Necessary and sufficient conditions for the well r e^(−r) + e^(−3r) to bind

In the continuum in three dimensions, H = −∇² − g v(r) (ħ = 1, mass ½), with v(r) = r e^(−r) + e^(−3r). For angular momenta ℓ = 0, 1, 4, 5, 6, 7 and 15, bound the coupling at which the first bound state appears.

Bounds and their coefficients are rounded outwards (lower bounds down, sufficient couplings up). The table of lower bounds and the errors come from the printed numbers.

With t = ln r and λ = ℓ + ½, a sector binds exactly when some w(t), which stands for √r times the radial function, has ∫(w′² + λ²w²) dt < g∫q w² dt, where q = r²v. Hölder's inequality and the sharp Sobolev inequality on the line then require g^p I(p) ≥ C(2λ)^(2p−1), with I(p) = ∫q^p dt and C = p^p Γ(p)²/((p − 1)^(p−1) Γ(2p)) (Glaser–Martin–Grosse–Thirring). p = 1 is Bargmann's condition.

I(1) = ∫ [r²e^(−r) + r e^(−3r)] dr = 2 + 1/9 = 19/9 ≈ 2.11111, so g ≥ 18λ/19
I(5/4) = ∫ r^(3/2) (r e^(−r) + e^(−3r))^(5/4) dr ≈ 1.99958, so g ≥ 1.4811λ^(6/5)
I(3/2) = ∫ r²(r e^(−r) + e^(−3r))^(3/2) dr ≈ 1.94401, so g ≥ 1.6395λ^(4/3)
I(2) = ∫ [r⁵e^(−2r) + 2r⁴e^(−4r) + r³e^(−6r)] dr = 15/8 + 3/64 + 1/216 = 3329/1728 ≈ 1.92650, so g ≥ 1.6638λ^(3/2)
I(3) = ∫ [r⁸e^(−3r) + 3r⁷e^(−5r) + 3r⁶e^(−7r) + r⁵e^(−9r)] dr = 4480/2187 + 3024/78125 + 2160/823543 + 40/177147 ≈ 2.09002, so g ≥ 1.5102λ^(5/3)
I(4) = ∫ [r¹¹e^(−4r) + 4r¹⁰e^(−6r) + 6r⁹e^(−8r) + 4r⁸e^(−10r) + r⁷e^(−12r)] dr = 155925/65536 + 175/4374 + 8505/4194304 + 63/390625 + 35/2985984 ≈ 2.42144, so g ≥ 1.3755λ^(7/4)
I(6) = ∫ [r¹⁷e^(−6r) + 6r¹⁶e^(−8r) + 15r¹⁵e^(−10r) + 20r¹⁴e^(−12r) + 15r¹³e^(−14r) + 6r¹²e^(−16r) + r¹¹e^(−18r)] dr ≈ 3.56007, so g ≥ 1.2074λ^(11/6)
p → ∞ is Hardy's bound. q peaks at r ≈ 2.99, where dq/dr = −r²(r − 3)e^(−r) − r(3r − 2)e^(−3r) vanishes, and q ≤ 1.3454 gives g ≥ 0.74327λ².

The resulting lower bounds on g are:
ℓ | p = 1 | 5/4 | 3/2 | 2 | 3 | 4 | 6 | ∞
0 | 0.473 | 0.644 | 0.6506 | 0.588 | 0.475 | 0.408 | 0.338 | 0.185
1 | 1.42 | 2.40 | 2.81 | 3.056 | 2.96 | 2.79 | 2.53 | 1.67
4 | 4.26 | 9.00 | 12.1 | 15.8 | 18.52 | 19.124 | 19.02 | 15.0
5 | 5.21 | 11.4 | 15.9 | 21.4 | 25.8 | 27.17 | 27.490 | 22.4
6 | 6.15 | 13.9 | 19.8 | 27.5 | 34.1 | 36.39 | 37.341 | 31.4
7 | 7.10 | 16.6 | 24.0 | 34.1 | 43.3 | 46.7 | 48.54 | 41.8
15 | 14.6 | 39.7 | 63.3 | 101 | 145 | 166 | 183.7 | 178

As v never rises, the s wave also needs √g ∫√v dr ≥ π/2 (Calogero–Cohn), and ∫√v dr ≈ 2.77868 gives g ≥ 0.319. Martin's s-wave condition is g² ∫v dr ∫r²v dr ≥ 1. Here ∫v dr = 1 + 1/3 = 4/3 ≈ 1.33333 and ∫r²v dr = 6 + 2/27 = 164/27 ≈ 6.07407, so g ≥ 0.351.

Any trial w gives a sufficient coupling, the left side's integral over the right's. Calogero's has a kink at r = R, and the Sobolev optimizers are smooth.
ℓ = 0: √min(r/R, R/r) with R = 2.7 gives 1/1.3341, or 0.750. √sech(ln(r/2.6)) gives (3π/8)/1.77862, or 0.6624.
ℓ = 1: min(r/R, R/r)^(3/2) with R = 2.9 gives 3/0.73041, or 4.11. sech(3 ln(r/2.8)/2) gives 4/1.29474, or 3.0895.
ℓ = 4: min(r/R, R/r)^(9/2) with R = 3 gives 9/0.28901, or 31.2. sech³(3 ln(r/2.9)/2) gives (576/35)/0.854888, or 19.251.
ℓ = 5: min(r/R, R/r)^(11/2) with R = 3 gives 11/0.23899, or 46.1. sech⁵(11 ln(r/2.9)/10) gives (512/21)/0.883809, or 27.587.
ℓ = 6: min(r/R, R/r)^(13/2) with R = 3 gives 13/0.20351, or 63.9. sech⁵(13 ln(r/2.9)/10) gives (6656/231)/0.770781, or 37.383.
ℓ = 7: min(r/R, R/r)^(15/2) with R = 3 gives 15/0.17710, or 84.7. sech⁵(3 ln(r/2.9)/2) gives (2560/77)/0.681504, or 48.79.
ℓ = 15: min(r/R, R/r)^(31/2) with R = 2.8 gives 31/0.085995, or 361. sech⁸(31 ln(r/3)/16) gives (1015808/12155)/0.430795, or 194.0.

A validated node count gives the true thresholds, and relative errors are measured from the middle of its interval. The table has them for the better upper bound and for the best finite p above. Its last columns share out the latter's loss, unless that is negligible, between the two inequalities, in the true state (uncertified).
ℓ | between | upper bound's error | p | its error | Hölder's share | Sobolev's
0 | 0.65924 and 0.65925 | 0.48% | 3/2 | 1.3% | 77% | 23%
1 | 3.07980 and 3.07981 | 0.31% | 2 | 0.77% | 73% | 27%
4 | 19.2025 and 19.2026 | 0.25% | 4 | 0.41% | 62% | 38%
5 | 27.5435 and 27.5436 | 0.16% | 6 | 0.19% | 59% | 41%
6 | 37.3699 and 37.3700 | 0.035% | 6 | 0.077% | 69% | 31%
7 | 48.682 and 48.683 | 0.22% | 6 | 0.29% | 57% | 43%
15 | 192.68 and 192.69 | 0.68% | 6 | 4.7% | 53% | 47%